The ground-state spin of Mn₈ as a singly bridged double cubane

Sites 1, 4, 5, 6 are Mn³⁺ (s = 2); sites 2, 3, 7, 8 are Mn²⁺ (s = 5/2). H = Σ J Sᵢ·Sⱼ over 13 bonds (model values, cm⁻¹):
J = 10 on 2–4, 3–4, 5–7, 5–8
J = 6 on 1–2, 1–3, 1–4, 2–3, 4–5, 5–6, 6–7, 6–8, 7–8
Without diagonalizing, which total spin from 0 to 18 has the least energy E(S)? M is the total Sᶻ.

Bounds are rounded outwards (lower ones down, upper ones up). Differences and the percentage come from the printed bounds.

Lieb–Mattis fails on the loop 1–2–3–1, with its 3 antiferromagnetic bonds. A best collinear state turns 2, 3, 5, 6 down and frustrates 1–4, 2–3, 5–6, 7–8, for an energy −467 + 2×123 = −221 and |M| = 0.

S(A) sums the spins on the sites A, and a ⊗ b → c gives the sizes of two spins and of their sum. In a coupled state Sᵢ acts as gᵢS(A) (projection theorem), with g = 1 at first. Joining A to B adds the energy K times the product S(A)·S(B), where K = Σ J gᵢgⱼ over the bonds between them:
  Align S(1,4) to 4: g = 1/2, inner bonds 6×4 = 24.
  Align S(2,3) to 5: g = 1/2, inner bonds 6×6.25 = 37.5.
  Align S(5,6) to 4: g = 1/2, inner bonds 6×4 = 24.
  Align S(7,8) to 5: g = 1/2, inner bonds 6×6.25 = 37.5.
  S(5,6) with S(7,8), 4 ⊗ 5 → 1: product (2 − 20 − 30)/2 = −24, K = 2×10×(1/2)×(1/2) + 2×6×(1/2)×(1/2) = 8, energy −192; g scales by (20 − 24)/2 = −2 and 3.
  S(1,4) with S(2,3), 4 ⊗ 5 → 1: product (2 − 20 − 30)/2 = −24, K = 2×6×(1/2)×(1/2) + 2×10×(1/2)×(1/2) = 8, energy −192; g scales by (20 − 24)/2 = −2 and 3.
  S(1,2,3,4) with S(5,6,7,8), 1 ⊗ 1 → 0: product (0 − 2 − 2)/2 = −2, K = 6×(−1)×(−1) = 6, energy −12.
So min E ≤ 2×24 + 2×37.5 − 2×192 − 12 = −273, with S = 0. A matrix-product state certifies E(0) ≤ −278.65. Any sector with a lower bound above that is out.

Split H − 12M into solvable pieces, whose minima add up to a lower bound. M′ is a piece's own M:
  S₄·S(2,3) is least at 2 ⊗ 5 → 3: −12; likewise S₅·S(7,8)
  3 S₄·S(2,3,5) is least at 2 ⊗ 7 → 5: 3×(−16) = −48; likewise S₅·S(4,7,8)
  3 S(1,2,3,4)² − 12M′ is least at spin 1: 3×2 − 12×1 = −6; likewise S(5,6,7,8)²
Bonds in several pieces get their full J: 6 + 3 + 1 = 10 on 2–4; 2×3 = 6 on 4–5 (and bonds equivalent by symmetry). The pieces' fields total 12 on every site. Subtract the squares' s(s+1) terms, 177. The sum is −2×12 − 2×48 − 2×6 − 177 = −309, so at M = S, E(S) ≥ −309 + 12S. That reaches −278.65 at S ≈ 2.53, and excludes S ≥ 3.

A moment bound minimizes ⟨H⟩ requiring only ⟨O†O⟩ ≥ 0 for spin polynomials O of a given degree (at degree 3, scalars and vectors on connected sites), and that S² acts as S(S+1) in the moments used. Optimality adds two facts about a sector's lowest state: ⟨[H, Sᵢ·Sⱼ×Sₖ]⟩ = 0, and ⟨[O, [H, O]]⟩ ≥ 0 for O = Σ c Sᵢ·Sⱼ. Certified bounds on E(S) (costs are for S = 0), with a dash where one wasn't run:
S | multiplets | degree 1 (10 moments, <0.1 s) ≥ | degree 2 (109, <0.1 s) ≥ | + optimality (109, <0.1 s) ≥ | + degree 3 (377, 0.4 s) ≥ | trial ≤
0 | 1650 | −322.73 | −278.82 | −278.78 | −278.66 | −278.65
1 | 4735 | −319.74 | −276.55 | −276.52 | −276.18 | −276.12
2 | 7221 | −313.65 | −271.72 | – | – | –
The spins not listed are already excluded.

Degree 1 removes none; degree 2 removes S = 1 and 2. E(0) is enclosed to 0.01 cm⁻¹ (0.0036% of 278.65). So the ground state has S = 0, as the collinear state suggests. The lowest level of another spin lies between −276.18 + 278.65 = 2.47 and −276.12 + 278.66 = 2.54 cm⁻¹ higher.

Uncertified, symmetrized ⟨Sᵢ·Sⱼ⟩ at S = 0 in the last relaxation (trial state in brackets), for one bond of each symmetry class: −6.00 (−6.00) on 1–2, 3.95 (3.95) on 1–4, 6.25 (6.25) on 2–3, −5.89 (−5.89) on 2–4, −3.62 (−3.62) on 4–5.